Order of two Bloch levels at X in a square lattice with plane group p4

A particle in the infinite continuum has H = −∇² + V, with

V = −0.3 C₁ − 0.5 C₂ − 0.2 C₃ − 0.3 C₄
C₁ = cos x + cos y
C₂ = cos x cos y
C₃ = cos(2x + y) + cos(x − 2y)
C₄ = cos(2x − y) + cos(x + 2y)

Lengths are in units of a/2π and energies of (2πħ/a)²/2m, for a square of side a. Reciprocal vectors G = (h, j) have integer entries, and |G|² = h² + j².

At Bloch vector k = (1/2, 0), sector A is even under (x, y) → (−x, −y). Sector B is odd under (−x, −y). Bound their lowest levels, E_A and E_B, and Δ = E_B − E_A.

Bounds are rounded outwards (lower ones down, upper ones up). Percentages and bounds on Δ come from the printed numbers.

Term by term, V ≥ v = −(0.3×2 + 0.5×1 + 0.2×2 + 0.3×2) = −2.1.

Sector A has symmetrized waves of kinetic energy 0.25, 1.25, 1.25, …, of which 16 are needed.

function | kinetic energy t | mean square
f₁ = cos(x/2) | 0.25 | 1/2
f₂ = cos(x/2 + y) | 1.25 | 1/2
f₃ = cos(x/2 − y) | 1.25 | 1/2
f₄ = cos(3x/2) | 2.25 | 1/2
f₅ = cos(3x/2 + y) | 3.25 | 1/2
f₆ = cos(3x/2 − y) | 3.25 | 1/2
f₇ = cos(x/2 + 2y) | 4.25 | 1/2
f₈ = cos(x/2 − 2y) | 4.25 | 1/2
f₉ = cos(5x/2) | 6.25 | 1/2
f₁₀ = cos(3x/2 + 2y) | 6.25 | 1/2
f₁₁ = cos(3x/2 − 2y) | 6.25 | 1/2
f₁₂ = cos(5x/2 + y) | 7.25 | 1/2
f₁₃ = cos(5x/2 − y) | 7.25 | 1/2
f₁₄ = cos(x/2 − 3y) | 9.25 | 1/2
f₁₅ = cos(5x/2 + 2y) | 10.25 | 1/2
f₁₆ = cos(3x/2 + 3y) | 11.25 | 1/2

C₁f₁ = (1/2) f₁ + (1/2) f₂ + (1/2) f₃ + (1/2) f₄
C₂f₁ = (1/4) f₂ + (1/4) f₃ + (1/4) f₅ + (1/4) f₆
C₃f₁ = (1/2) f₅ + (1/2) f₈ + (1/2) f₁₁ + (1/2) f₁₂
C₄f₁ = (1/2) f₆ + (1/2) f₇ + (1/2) f₁₀ + (1/2) f₁₃
Vf₁ = −0.15 f₁ − 0.275 f₂ − 0.275 f₃ − 0.15 f₄ − 0.225 f₅ − 0.275 f₆ − 0.15 f₇ − 0.1 f₈ − 0.15 f₁₀ − 0.1 f₁₁ − 0.1 f₁₂ − 0.15 f₁₃
C₁f₂ = (1/2) f₁ + (1/2) f₃ + (1/2) f₅ + (1/2) f₇
C₂f₂ = (1/4) f₁ + (1/4) f₄ + (1/4) f₈ + (1/4) f₁₀
C₃f₂ = (1/2) f₄ + (1/2) f₆ + (1/2) f₁₄ + (1/2) f₁₅
C₄f₂ = (1/2) f₂ + (1/2) f₉ + (1/2) f₁₁ + (1/2) f₁₆
Vf₂ = −0.275 f₁ − 0.15 f₂ − 0.15 f₃ − 0.225 f₄ − 0.15 f₅ − 0.1 f₆ − 0.15 f₇ − 0.125 f₈ − 0.15 f₉ − 0.125 f₁₀ − 0.15 f₁₁ − 0.1 f₁₄ − 0.1 f₁₅ − 0.15 f₁₆

So f₁ has energy θ = 0.25 − 0.15 = 0.1, and squared couplings (after normalization) w₂ = 0.275² = 0.075625, w₃ = 0.275² = 0.075625, w₄ = 0.15² = 0.0225, w₅ = 0.225² = 0.050625, w₆ = 0.275² = 0.075625, w₇ = 0.15² = 0.0225, w₈ = 0.1² = 0.01, w₁₀ = 0.15² = 0.0225, w₁₁ = 0.1² = 0.01, w₁₂ = 0.1² = 0.01 and w₁₃ = 0.15² = 0.0225. Orthogonal to f₁ and f₂, H ≥ t + v ≥ 1.25 − 2.1 = −0.85. So E = −0.97 is a lower bound if the Schur complement of H − E on f₁ and f₂ is nonnegative. Each other function lowers that by at most the product of its couplings over t + v − E, which leaves 1/2 × [[a, b], [b, c]], with
a = 1.07 − 0.075625/0.12 − 0.0225/1.12 − 0.12625/2.12 − 0.0325/3.12 − 0.0325/5.12 − 0.0325/6.12 ≥ 0.338
c = 2.07 − 0.0225/0.12 − 0.050625/1.12 − 0.0325/2.12 − 0.038125/3.12 − 0.060625/5.12 − 0.01/8.12 − 0.01/9.12 − 0.0225/10.12 ≥ 1.793
|b| = |−0.275 − 0.04125/0.12 − 0.03375/1.12 − 0.06125/2.12 − 0.035/3.12 − 0.03375/5.12| ≤ 0.696
As a > 0 and ac ≥ b², E_A ≥ −0.97. From above, f₁ + u f₂ has energy (0.1 − 0.55 u + 1.1 u²)/(1 + u²), and u = 0.26 gives E_A ≤ 0.03.

Sector B starts at t = 0.25, 1.25, 1.25, …, of which 17 are needed.

function | t | mean square
g₁ = sin(x/2) | 0.25 | 1/2
g₂ = sin(x/2 + y) | 1.25 | 1/2
g₃ = sin(x/2 − y) | 1.25 | 1/2
g₄ = sin(3x/2) | 2.25 | 1/2
g₅ = sin(3x/2 + y) | 3.25 | 1/2
g₆ = sin(3x/2 − y) | 3.25 | 1/2
g₇ = sin(x/2 + 2y) | 4.25 | 1/2
g₈ = sin(x/2 − 2y) | 4.25 | 1/2
g₉ = sin(5x/2) | 6.25 | 1/2
g₁₀ = sin(3x/2 + 2y) | 6.25 | 1/2
g₁₁ = sin(3x/2 − 2y) | 6.25 | 1/2
g₁₂ = sin(5x/2 + y) | 7.25 | 1/2
g₁₃ = sin(5x/2 − y) | 7.25 | 1/2
g₁₄ = sin(5x/2 + 2y) | 10.25 | 1/2
g₁₅ = sin(5x/2 − 2y) | 10.25 | 1/2
g₁₆ = sin(7x/2 + y) | 13.25 | 1/2
g₁₇ = sin(7x/2 − y) | 13.25 | 1/2

C₁g₁ = −(1/2) g₁ + (1/2) g₂ + (1/2) g₃ + (1/2) g₄
C₂g₁ = −(1/4) g₂ − (1/4) g₃ + (1/4) g₅ + (1/4) g₆
C₃g₁ = −(1/2) g₅ − (1/2) g₈ + (1/2) g₁₁ + (1/2) g₁₂
C₄g₁ = −(1/2) g₆ − (1/2) g₇ + (1/2) g₁₀ + (1/2) g₁₃
Vg₁ = 0.15 g₁ − 0.025 g₂ − 0.025 g₃ − 0.15 g₄ − 0.025 g₅ + 0.025 g₆ + 0.15 g₇ + 0.1 g₈ − 0.15 g₁₀ − 0.1 g₁₁ − 0.1 g₁₂ − 0.15 g₁₃
C₁g₄ = (1/2) g₁ + (1/2) g₅ + (1/2) g₆ + (1/2) g₉
C₂g₄ = (1/4) g₂ + (1/4) g₃ + (1/4) g₁₂ + (1/4) g₁₃
C₃g₄ = −(1/2) g₂ + (1/2) g₇ + (1/2) g₁₅ + (1/2) g₁₆
C₄g₄ = −(1/2) g₃ + (1/2) g₈ + (1/2) g₁₄ + (1/2) g₁₇
Vg₄ = −0.15 g₁ − 0.025 g₂ + 0.025 g₃ − 0.15 g₅ − 0.15 g₆ − 0.1 g₇ − 0.15 g₈ − 0.15 g₉ − 0.125 g₁₂ − 0.125 g₁₃ − 0.15 g₁₄ − 0.1 g₁₅ − 0.1 g₁₆ − 0.15 g₁₇

Here θ = 0.25 + 0.15 = 0.4, and w₂ = 0.025² = 0.000625, w₃ = 0.025² = 0.000625, w₄ = 0.15² = 0.0225, w₅ = 0.025² = 0.000625, w₆ = 0.025² = 0.000625, w₇ = 0.15² = 0.0225, w₈ = 0.1² = 0.01, w₁₀ = 0.15² = 0.0225, w₁₁ = 0.1² = 0.01, w₁₂ = 0.1² = 0.01 and w₁₃ = 0.15² = 0.0225. Keeping g₁ and g₄, with E = −0.86 below 1.25 − 2.1:
a = 1.26 − 0.00125/0.01 − 0.00125/2.01 − 0.0325/3.01 − 0.0325/5.01 − 0.0325/6.01 ≥ 1.111
c = 3.11 − 0.00125/0.01 − 0.045/2.01 − 0.0325/3.01 − 0.0225/5.01 − 0.03125/6.01 − 0.0325/9.01 − 0.0325/12.01 ≥ 2.935
|b| = |−0.15 + 0.03/3.01 − 0.03125/6.01| ≤ 0.146
As a > 0 and ac ≥ b², E_B ≥ −0.86. From above, g₁ + u g₄ has energy (0.4 − 0.3 u + 2.25 u²)/(1 + u²), and u = 0.081 gives E_B ≤ 0.39.

So far −0.89 ≤ Δ ≤ 1.36, which leaves the order open. Now let P project on a sector's n functions of least kinetic energy, listed above or not. Ritz's upper bound ignores the rest. Schur's lower bound keeps the couplings to them, but lowers V to −2.1 among them. Aronszajn's lowers W = V + 2.1 ≥ 0 to WP(PWP)⁻¹PW, and also bounds the second level, which Temple's inequality needs.

sector | n | Ritz (upper) | Schur | Aronszajn | Temple | (upper − best lower)/splitting | time
A | 1 | 0.10 | −1.01 | −0.93 | no bound | 184% | 3 ms
A | 3 | −0.04 | −0.39 | −0.32 | −1.46 | 50% | 3 ms
A | 8 | −0.165 | −0.201 | −0.199 | −0.314 | 6.1% | 3 ms
A | 19 | −0.19127 | −0.19179 | −0.19177 | −0.19654 | 0.089% | 3 ms
A | 43 | −0.19172717 | −0.19172779 | −0.19172778 | −0.19174106 | 0.00011% | 5 ms
B | 1 | 0.40 | −0.86 | −0.86 | no bound | 225% | 3 ms
B | 3 | 0.40 | 0.07 | 0.08 | −2.54 | 57% | 2 ms
B | 8 | 0.380 | 0.363 | 0.363 | 0.292 | 3.0% | 2 ms
B | 19 | 0.368311 | 0.368215 | 0.368217 | 0.366950 | 0.017% | 2 ms
B | 43 | 0.36822893 | 0.36822885 | 0.36822886 | 0.36822680 | 1.3×10⁻⁵% | 5 ms

Hence 0.55995603 ≤ Δ ≤ 0.55995671, and A is lower. Among all the levels at this k (uncertified), E_A is band 1 and E_B is band 2.

First-order perturbation theory gives Δ = 0.3. Second order gives 0.1 − 0.15125/1 − 0.0225/2 − 0.12625/3 − 0.0325/4 − 0.0325/6 − 0.0325/7 ≈ −0.12277 for A, which is provably too high, by about 12% of |Δ|. For B it gives 0.4 − 0.00125/1 − 0.0225/2 − 0.00125/3 − 0.0325/4 − 0.0325/6 − 0.0325/7 ≈ 0.36890, which is provably too high, by about 0.12% of |Δ|.

Against E_A ≈ −0.19173, at n = 8 the Ritz value, −0.16504, is 0.02669 too high and the Schur bound, −0.20073, is 0.00900 too low. The omitted part of the state has mean kinetic energy 6.8 and mean potential −0.5 (uncertified), where the bound assumes −2.1. Giving every omitted function the least of their kinetic energies, 6.25, makes the Schur bound −0.20586, which multiplies its error by 1.6.